Ising model on the stuffed honeycomb lattice: how to share the energy among clusters

The infinite stuffed honeycomb lattice consists of the integer points (x, y), of type A where x − y is divisible by 3 and B elsewhere, with metric R² = x² + xy + y². Each site has a spin σ = ±1, and H = Σ J σᵢσⱼ − Σ h σᵢ, counting each pair once, with couplings labelled by symmetry class.

class | R² | example | pairs per site
1 | 1 | (0,0) to (1,0), A–B | 2
1′ | 1 | (1,0) to (0,1), B–B | 1
2′ | 3 | (0,0) to (1,1), A–A | 1

Bound the ground-state energy per site, E₀, for (J₁, J₁′, J₂′, h) = (8, 9, 2, 7), (2, 2, 1, 9) and (3, 2, 2, 3).

With spatial averages M = ⟨σ⟩ and C = ⟨σᵢσⱼ⟩, the energy per site is E = 2J₁C₁ + J₁′C₁′ + J₂′C₂′ − (1/3)hM_A − (2/3)hM_B. If a cluster's energy ε averages to E over its symmetry images, then E₀ ≥ min ε. Equal shares divide each coefficient by the number of such terms in the cluster. Optimized shares, from a linear program, move weight between terms that are congruent under the lattice's symmetries. Consistent marginals also allow differences of congruent products that are not in H, which average to zero too. Every bound is checked exactly on all states. The clusters need not be nested, and a site's letter also stands for its value.

sites | cluster | terms in M_A, M_B, C₁, C₁′, C₂′ | states up to symmetry
4 | a (0,0), b (1,0), c (0,1), d (1,1) | 2, 2, 4, 1, 1 | 9
7 | a (1,−1), b (2,−1), c (0,0), d (1,0), e (2,0), f (0,1), g (1,1) | 3, 4, 9, 3, 3 | 40
8 | a (1,−1), b (0,0), c (1,0), d (2,0), e (−1,1), f (0,1), g (1,1), k (0,2) | 2, 6, 8, 5, 1 | 84
10 | a (1,−2), b (1,−1), c (2,−1), d (0,0), e (1,0), f (2,0), g (3,0), k (0,1), l (1,1), m (−1,2) | 6, 4, 12, 3, 9 | 240
13 | a (2,−1), b (0,0), c (1,0), d (2,0), e (3,0), f (0,1), g (1,1), k (2,1), l (−1,2), m (0,2), o (1,2), p (2,2), r (0,3) | 7, 6, 18, 6, 12 | 828

The 7-site cluster can be checked by hand. The table below lists its states up to symmetry, with their sums of the terms in M_A, M_B, C₁, C₁′, C₂′, and their energies.
For (8, 9, 2, 7), equal shares for (M_A, M_B, C₁, C₁′, C₂′) are (−7/9, −7/6, 16/9, 3, 2/3), which gives ε₁ ≥ −13. Adding (8/27)(a + e + f) − (8/9)d − (11/36)(ab + ac + be + cf + eg + fg) + (11/18)(bd + cd + dg), which averages to 0, gives ε₁′ ≥ −94/9.
For (2, 2, 1, 9), equal shares are (−1, −3/2, 4/9, 2/3, 1/3), which gives ε₂ ≥ −53/9. Adding (11/54)(a + e + f) − (11/18)d, which averages to 0, gives ε₂′ ≥ −14/3.
For (3, 2, 2, 3), equal shares are (−1/3, −1/2, 2/3, 2/3, 2/3), which gives ε₃ ≥ −4. Adding (1/12)(a + e + f) − (1/4)d − (1/24)(ab + ac + be + cf + eg + fg) + (1/12)(bd + cd + dg), which averages to 0, gives ε₃′ ≥ −10/3.

abcdefg | sums of its terms | 18ε₁ | 27ε₁′ | 18ε₂ | 27ε₂′ | 6ε₃ | 6ε₃′
+++++++ | 3, 4, 9, 3, 3 | 360 | 540 | −36 | −54 | 42 | 42
++++++− | 1, 4, 3, 3, −1 | 148 | 222 | −72 | −108 | 6 | 6
+++++−+ | 3, 2, 5, 1, 3 | 166 | 266 | −38 | −68 | 24 | 24
+++++−− | 1, 2, 3, 1, −1 | 82 | 107 | −42 | −74 | 4 | 3
++++−−+ | 3, 0, 1, −1, 3 | −28 | −8 | −40 | −82 | 6 | 6
++++−−− | 1, 0, 3, −1, −1 | 16 | −8 | −12 | −40 | 2 | 0
+++−+++ | 3, 2, 3, −3, 3 | −114 | −222 | −102 | −120 | 0 | 0
+++−++− | 1, 2, 1, −3, −1 | −198 | −282 | −106 | −126 | −20 | −18
+++−+−+ | 3, 0, −1, −1, 3 | −92 | −172 | −56 | −62 | −2 | −2
+++−+−− | 1, 0, 1, −1, −1 | −48 | −73 | −28 | −20 | −6 | −5
+++−−−+ | 3, −2, −5, 1, 3 | −70 | −122 | −10 | −4 | −4 | −4
+++−−−− | 1, −2, 1, 1, −1 | 102 | 136 | 50 | 86 | 8 | 8
++−+++− | −1, 4, −3, 3, −1 | −16 | −24 | −84 | −126 | −14 | −14
++−++−− | −1, 2, 1, 1, −1 | 46 | 20 | −22 | −44 | 0 | −2
++−+−++ | 1, 2, −1, 1, −1 | −46 | −52 | −74 | −122 | −12 | −12
++−+−+− | −1, 2, −3, 1, −1 | −82 | −139 | −54 | −92 | −16 | −17
++−+−−+ | 1, 0, −1, −1, −1 | −112 | −167 | −44 | −88 | −14 | −15
++−+−−− | −1, 0, 1, −1, −1 | −20 | −95 | 8 | −10 | −2 | −5
++−−++− | −1, 2, −1, −3, −1 | −234 | −270 | −86 | −96 | −24 | −20
++−−+−− | −1, 0, 3, −1, −1 | 44 | 98 | 24 | 58 | 6 | 8
++−−−++ | 1, 0, −3, −1, −1 | −176 | −232 | −60 | −68 | −22 | −20
++−−−+− | −1, 0, −1, −1, −1 | −84 | −61 | −8 | 10 | −10 | −7
++−−−−+ | 1, −2, −3, 1, −1 | −26 | −23 | 18 | 38 | −8 | −7
++−−−−− | −1, −2, 3, 1, −1 | 194 | 307 | 102 | 164 | 20 | 21
+−−+++− | −3, 4, −9, 3, 3 | −132 | −198 | −72 | −108 | −18 | −18
+−−++−− | −3, 2, −5, 1, 3 | −70 | −154 | −10 | −26 | −4 | −6
+−−+−−+ | −1, 0, −3, −1, −1 | −148 | −254 | −24 | −58 | −18 | −20
+−−+−−− | −3, 0, −1, −1, 3 | −8 | −110 | 52 | 56 | 10 | 6
+−−−++− | −3, 2, −3, −3, 3 | −222 | −186 | −42 | −30 | −12 | −6
+−−−+−− | −3, 0, 1, −1, 3 | 56 | 182 | 68 | 124 | 18 | 22
+−−−−−+ | −1, −2, −1, 1, −1 | 66 | 148 | 70 | 116 | 4 | 6
+−−−−−− | −3, −2, 5, 1, 3 | 334 | 550 | 178 | 278 | 48 | 50
−+++−−+ | 3, −2, −3, −3, 3 | −222 | −282 | −42 | −96 | −12 | −12
−+++−−− | 1, −2, −1, −3, −1 | −178 | −282 | −14 | −54 | −16 | −18
−++−−−+ | 3, −4, −9, 3, 3 | −48 | −72 | 36 | 54 | −6 | −6
−++−−−− | 1, −4, −3, 3, −1 | 124 | 186 | 96 | 144 | 6 | 6
−+−+−−− | −1, −2, 1, −3, −1 | −86 | −210 | 38 | 24 | −4 | −8
−+−−−−− | −1, −4, 3, 3, −1 | 344 | 516 | 180 | 270 | 34 | 34
−−−+−−− | −3, −2, 3, −3, 3 | 54 | −66 | 114 | 138 | 24 | 18
−−−−−−− | −3, −4, 9, 3, 3 | 612 | 918 | 288 | 432 | 78 | 78

For (8, 9, 2, 7), take σ = −1 only at (0,0), (2,0), (0,1), (1,2), with periods (3,0), (0,3) (9-site √3×√3 cell). Its moments (M_A, M_B, C₁, C₁′, C₂′) are (1/3, 0, 0, −1, −1/3), so E₀ ≤ −94/9. The table gives a lowest state of each cluster under equal shares, and its lower bounds. Gaps, in brackets, are relative to the ordering energy (a uniformly random configuration’s energy minus this one’s), 94/9. Consistent marginals gain nothing over optimized shares on these clusters. An entry “same” repeats the bound to its left.

sites | lowest state | equal | optimized
4 | ++−− | −11 (5.3%) | same
7 | ++−−++− | −13 (24%) | −94/9
8 | ++−+−+−+ | −583/45 (24%) | −11 (5.3%)
10 | +−+++−+−++ | −15 (44%) | −94/9
13 | ++−+−+−+−+−++ | −98/9 (4.3%) | −94/9

So E₀ = −94/9. On 7 sites equal shares pick ++−−++−, which, averaged over the cluster's symmetries, gives ⟨d⟩ = −1 but ⟨a⟩ = 1, although these are congruent.

For (2, 2, 1, 9), take σ = −1 only at (0,0), (2,2), with periods (3,0), (0,3) (9-site √3×√3 cell). Its moments are (−1/3, 1, −1/3, 1, −1/3), so E₀ ≤ −14/3. Gaps, in brackets, are relative to the ordering energy, 14/3. Consistent marginals gain nothing over optimized shares on these clusters.

sites | lowest state | equal | optimized
4 | +++− | −5 (7.1%) | same
7 | +++−++− | −53/9 (26%) | −14/3
8 | +++++−−+ | −27/5 (16%) | −5 (7.1%)
10 | ++−−++++−+ | −19/3 (36%) | −14/3
13 | +−++−+−+++++− | −227/42 (16%) | −14/3

So E₀ = −14/3.

For (3, 2, 2, 3), take σ = −1 only where x + y ≡ 0 mod 2 (6-site cell). Its moments are (0, 0, −1/3, −1/3, −1/3), so E₀ ≤ −10/3. Gaps, in brackets, are relative to the ordering energy, 10/3. Consistent marginals gain nothing over optimized shares on these clusters.

sites | lowest state | equal | optimized
4 | ++−− | −4 (20%) | same
7 | ++−−++− | −4 (20%) | −10/3
8 | +−+−+−+− | −27/5 (62%) | −4 (20%)
10 | ++−−−+−++− | −13/3 (30%) | −10/3
13 | ++−+−+−+−+−++ | −29/7 (24%) | −10/3

So E₀ = −10/3.

The linear programs for the two largest clusters took 0.1 s on 10 sites and 0.3 s on 13 sites.